Bounds on ground-state correlations in the Hubbard model on the ladder with decorated rungs at n = 2/3

Spin-½ electrons move on an infinite one-dimensional lattice with sites A, B and C in each cell. Each cell's bonds, with the far end's cell offset in brackets, are of two types:
  α (legs): A–A(1), C–C(1)
  β (rungs): A–B, B–C
Coordination numbers are 3 for A and C, and 2 for B.

  H = −Σ_bonds t T_ij + Σ_sites U d_i,

with T_ij = Σ_σ (c†_iσ c_jσ + h.c.), n_i = n_i↑ + n_i↓ and d_i = n_i↑ n_i↓. Here t = 1 and U = 16. There are n = 2/3 electrons per site, or 2 per cell, and e is the ground-state energy per site. What can be proved about ⟨d(A0)⟩ and ⟨T(A0,B0)⟩ and about other local means, in any ground state averaged over the translations and point symmetries of H? Sites are named by position, so B1 is site B of cell 1.

Bounds and proved ranges are rounded outwards (lower ends down, upper ends up), and a tiny safety margin can shift even round values. Percentages and ratios come from the printed numbers.

Averaging also over spin rotations changes none of the means bounded here. The state's expectation values (moments) have the given density, and obey four more kinds of constraint. Minimizing and maximizing a mean over all symmetric moments that do so is a semidefinite program, whose dual certifies the range.

Positivity: ⟨O†O⟩ ≥ 0 for every O on one bond, and for all linear combinations of the following. Operators are taken from windows: those of radius 0 to 5, counted in bonds, around the sites A0 A1 hold 2, 6, 12, 18, 24 and 30 sites. The largest supplies c_i; b_i. That of radius 1 supplies S_i; {n_i, n_i²}; c_i c_i; c†_i c_j; c_i c_j; ñ_i c_j; S_i c_j; c†_i c_j c_j; S_i S_j. Here a pair i, j is a bond; ñ_i = n_i − 1; b_iσ = (2n_i,−σ − 1)c_iσ; S is the spin. Adjoints and all spin components are included. Positivity is also imposed for all O on the sites A0 B0 C0, A0 B0 A1 and A0 A1 A2. These involve 828 moments and give e ≥ −0.852.

Energy: a ground state lies below every trial state. Uncorrelated sites, filled at random so as to minimize just the on-site terms, have energy 0. A Hartree–Fock state in a doubled cell (local spins up to 0.36, hardly any net spin) gives e ≤ −0.618. Matrix-product states of bond dimension 16, 40 and 100 give e ≤ −0.711, −0.734 and −0.739. So the moments' energy is held below −0.739.

Stationarity: ⟨[H, O]⟩ = 0 for every number-conserving O. A search among O of low degree gave 48 independent equations with no new moments, raising the bound to −0.849. Of four simple examples, the three most violated without stationarity follow. We write P_ij = c†_i↑ c†_i↓ c_j↓ c_j↑ + h.c., X_ij = Σ_σ (c†_iσ c_jσ + h.c.) n_i,−σ, Y_ij = Σ_σ (c†_iσ c_jσ + h.c.)(n_i,−σ − n_j,−σ)², S_ij = ½ c†_i σ c_j + h.c. (σ being the Pauli matrices) and R_kij = c†_k↑ c†_k↓ (c_i↓ c_j↑ + c_j↓ c_i↑) + h.c.
O = Σ_σ n_i,−σ c†_iσ c_jσ − h.c., with i = A2, j = A1, gives after merging equivalent terms
  4⟨d(A1)⟩ − ⟨n(A1) n(A2)⟩ + 4⟨S(A1)·S(A2)⟩ + 2⟨P(A1,A2)⟩ + 8⟨Y(A1,A2)⟩ + ⟨X(A1,B2)⟩ + ⟨X(A0,A2)⟩ − 0.5⟨n(A2) T(A1,B2)⟩ + 2⟨S(A2)·S(A1,B2)⟩ + ⟨R(A2,A1,B2)⟩ − 0.5⟨n(A2) T(A1,A3)⟩ + 2⟨S(A2)·S(A1,A3)⟩ + ⟨R(A2,A1,A3)⟩ = 0.
From the best trial state's unrounded means these terms are about 0.02, −0.37, −0.34, 0.01, 1.05, 0.02, 0.02, 0.002, −0.28, 0.04, −0.01, −0.22 and 0.04, with sum −0.02. Without stationarity, the moments found at the lowest and highest ⟨d(A0)⟩ make it −0.99 and 1.64.
O = Σ_σ c†_iσ c_jσ − h.c., with i = B0, j = A0, gives after merging equivalent terms
  −2⟨n(A0)⟩ + 2⟨n(B0)⟩ − 16⟨X(A0,B0)⟩ + 16⟨X(B0,A0)⟩ − ⟨T(A0,C0)⟩ + 2⟨T(B0,A1)⟩ = 0.
From the best trial state's unrounded means these terms are about −1.3012, 1.3976, −1.2165, 1.0531, −0.1462 and 0.2121, with sum −0.0011. Without stationarity, the moments found at the lowest and highest ⟨d(A0)⟩ make it 1.49 and −1.63.
O = Σ_σ n_i,−σ c†_iσ c_jσ − h.c., with i = A0, j = B0, gives after merging equivalent terms
  4⟨d(A0)⟩ − ⟨n(A0) n(B0)⟩ + 4⟨S(A0)·S(B0)⟩ + 2⟨P(A0,B0)⟩ + 8⟨X(A0,B0)⟩ − 8⟨X(B0,A0)⟩ + 8⟨Y(A0,B0)⟩ + ⟨X(A0,C0)⟩ − ⟨n(A0) T(B0,A1)⟩ + 4⟨S(A0)·S(B0,A1)⟩ + 2⟨R(A0,B0,A1)⟩ = 0.
From the best trial state's unrounded means these terms are about 0.02376, −0.38808, −0.39752, 0.01122, 0.60824, −0.52656, 1.11184, 0.02966, 0.00499, −0.56600 and 0.08544, with sum −0.00301. Without stationarity, the moments found at the lowest and highest ⟨d(A0)⟩ make it −1.31 and 1.61.

Stability: the state is a ground state of H − μN for some chemical potential μ, so ⟨O†[H − μN, O]⟩ ≥ 0. This is imposed for linear combinations of one-site operators from the window of radius 1. Since μ is unknown, they have to conserve N. For Hermitian O it is the sum rule ⟨[O, [H, O]]⟩ ≥ 0:
  O = d(A0) gives ⟨X(A0,B0)⟩ + 2⟨X(A0,A1)⟩ ≥ 0;
  O = n(A0) gives ⟨T(A0,B0)⟩ + 2⟨T(A0,A1)⟩ ≥ 0.

The table has the proved ranges as constraints are added, and then as some are weakened again.
constraints | ⟨d(A0)⟩ | ⟨T(A0,B0)⟩ | seconds
single bonds and energy | 0.0000 to 0.0928 | 0.110 to 1.338 | 0.1
positivity and energy | 0.0000 to 0.0291 | 0.394 to 0.946 | 5
+ stationarity | 0.0010 to 0.0183 | 0.429 to 0.851 | 5
+ stability | 0.0010 to 0.0183 | 0.429 to 0.851 | 5
all four, with the mean-field ceiling −0.618 | 0.0000 to 0.0303 | 0.210 to 0.882 | 5
no energy ceiling | 0.0000 to 0.4163 | −0.001 to 0.896 | 4
no energy ceiling and no stability | 0.0000 to 0.4962 | −0.838 to 0.896 | 5
For ⟨d(A0)⟩, stationarity narrows the range by 41%. With no ceiling it is 24 times as wide, and there stability cuts 16% of the range. For ⟨T(A0,B0)⟩, stationarity narrows the range by 24%. With no ceiling it is 2.1 times as wide, and there stability cuts 48% of the range.

With all constraints, the proved ranges are these, beside uncertified values.
mean | bonds apart | proved range | best trial state | mean field
⟨n(A0)⟩ | 0 | 0.565 to 0.755 | 0.651 | 0.632
⟨n(B0)⟩ | 0 | 0.491 to 0.870 | 0.699 | 0.736
⟨d(A0)⟩ | 0 | 0.0010 to 0.0183 | 0.0059 | 0.0029
⟨d(B0)⟩ | 0 | 0.000 to 0.025 | 0.004 | 0.003
⟨T(A0,B0)⟩ | 1 | 0.429 to 0.851 | 0.654 | 0.511
⟨T(A0,A1)⟩ | 1 | 0.373 to 0.785 | 0.580 | 0.484
⟨T(A0,A2)⟩ | 2 | −0.394 to 0.554 | 0.153 | −0.073
⟨S(A0)·S(B0)⟩ | 1 | −0.299 to 0.098 | −0.099 | 0.024
⟨S(A0)·S(A1)⟩ | 1 | −0.288 to 0.101 | −0.085 | 0.058
⟨S(A0)·S(A2)⟩ | 2 | −0.421 to 0.158 | −0.033 | 0.097
⟨S(A0)·S(B1)⟩ | 2 | −0.334 to 0.130 | −0.022 | −0.038
⟨n(A0) n(B0)⟩ | 1 | 0.255 to 0.499 | 0.388 | 0.398
⟨n(A0) n(A1)⟩ | 1 | 0.193 to 0.561 | 0.374 | 0.341
⟨n(A0) n(B1)⟩ | 2 | 0.282 to 0.565 | 0.444 | 0.454
⟨n(A0) n(A2)⟩ | 2 | 0.210 to 0.656 | 0.419 | 0.398
⟨P(A0,B0)⟩ | 1 | −0.010 to 0.024 | 0.006 | 0.004

The sign of the spin correlation is left open for ⟨S(A0)·S(B0)⟩, ⟨S(A0)·S(A1)⟩, ⟨S(A0)·S(A2)⟩ and ⟨S(A0)·S(B1)⟩. The ranges exclude none of the mean-field values. The energy itself is known to 15% of the 0.739 gained over the uncorrelated sites: −0.849 ≤ e ≤ −0.739.